Entropy of the three-colouring problem on the honeycomb lattice

The infinite honeycomb lattice has sites A and B in each cell (x,y). The bonds are A–B, A–B(−1,0), A–B(0,−1) and their translates, where a bare letter means cell 0. Each site has one of the colours a, b, c, and δᵢⱼ is 1 for equal colours and 0 otherwise. The Boltzmann weight has a factor (1 − δᵢⱼ) for each bond. Z sums these weights on a box of N sites with free boundaries. Bound p = lim (ln Z)/N, the entropy per site.

Bounds are rounded outwards (lower ones down, upper ones up). Gaps and percentages come from the printed numbers.

Give the states a, b, c independent probabilities (0, 0, 1) on A; (1/2, 1/2, 0) on B, which breaks no exclusion. No state has an entropy above p, so p ≥ 0.3465.

Order the sites by y, then x, then letter, and write the weight as a product of one factor W per site, which depends on that site and on a few earlier ones, its shield. Summing over the last site turns its W into a number R(shield), and so on backwards, so each site multiplies Z by between min R and max R. Moving a positive factor from some sites in one W to their translates in another leaves p unchanged, and can make R more even. Each site is numbered 0, and its shield 1, 2, … is the first k of its list, but always includes those before the semicolon, with which it interacts.
A: B(−1,0), B(0,−1); B(1,−1), B(2,−1), B(3,−1), B(−2,0), B(4,−1), B(−3,0)
B: A; B(1,−1), B(−1,0), B(2,−1), B(3,−1), B(−2,0), B(4,−1), B(−3,0)
Shield states are listed up to permuting the colours. States that break an exclusion within the shield cannot occur, and are left out.

With nothing moved, only the sites that interact with site 0 matter.
A: W = (1 − δ₀₁)(1 − δ₀₂), so R(aa) = 2, R(ab) = 1.
B: W = (1 − δ₀₁), and R = 2 always.
Hence 1 × 2 ≤ e^(2p) ≤ 2 × 2, and 0.346 ≤ p ≤ 0.694.

At k = 2, move factors from 1,2 of A to 0,2 of B.
A: W = (1 − δ₀₁)(1 − δ₀₂) · (1/2)^δ₁₂, and R = 2×1/2 = 1 always.
B: W = (1 − δ₀₁) · 2^δ₀₂, so R(aa) = 2, R(ab) = 2 + 1 = 3.
Hence 1 × 2 ≤ e^(2p) ≤ 1 × 3, and 0.346 ≤ p ≤ 0.550.

Next, arbitrary moved factors are optimized for each side separately, the lower one by a local search. The upper bound is then the Markov entropy decomposition, which replaces the entropy per site by that of a site given its shield. Gaps are relative to Δ ≈ 0.507, the midpoint of the best bounds.
k | shield states | p ≥ | p ≤ | gap/Δ | time
1 | 3 | 0.346 | 0.694 | 69% | 0.2 s
2 | 4 | 0.453 | 0.550 | 19% | 0.2 s
3 | 8 | 0.466 | 0.550 | 17% | 0.2 s
4 | 23 | 0.485 | 0.522 | 7.3% | 0.3 s
5 | 68 | 0.495 | 0.520 | 4.9% | 0.4 s
6 | 203 | 0.499 | 0.513 | 2.8% | 0.7 s
7 | 608 | 0.5026 | 0.5114 | 1.7% | 3 s
8 | 1,823 | 0.5040 | 0.5094 | 1.1% | 2 s

Adding B(1,−1) for B at k = 2 divides the gap by 3.6, while adding B(1,−1) for A and B(−1,0) for B at k = 3 removes 13% of it. The table's lower bounds first beat the product state's at k = 2. The Bethe approximation, 0.4904, lies 2.7% of Δ below the best lower bound. At k = 6, the upper bound is 0.694 with nothing moved, no better with one-site factors, 0.525 with pairs, 0.517 with triples and 0.513 with four-site factors, as with all factors.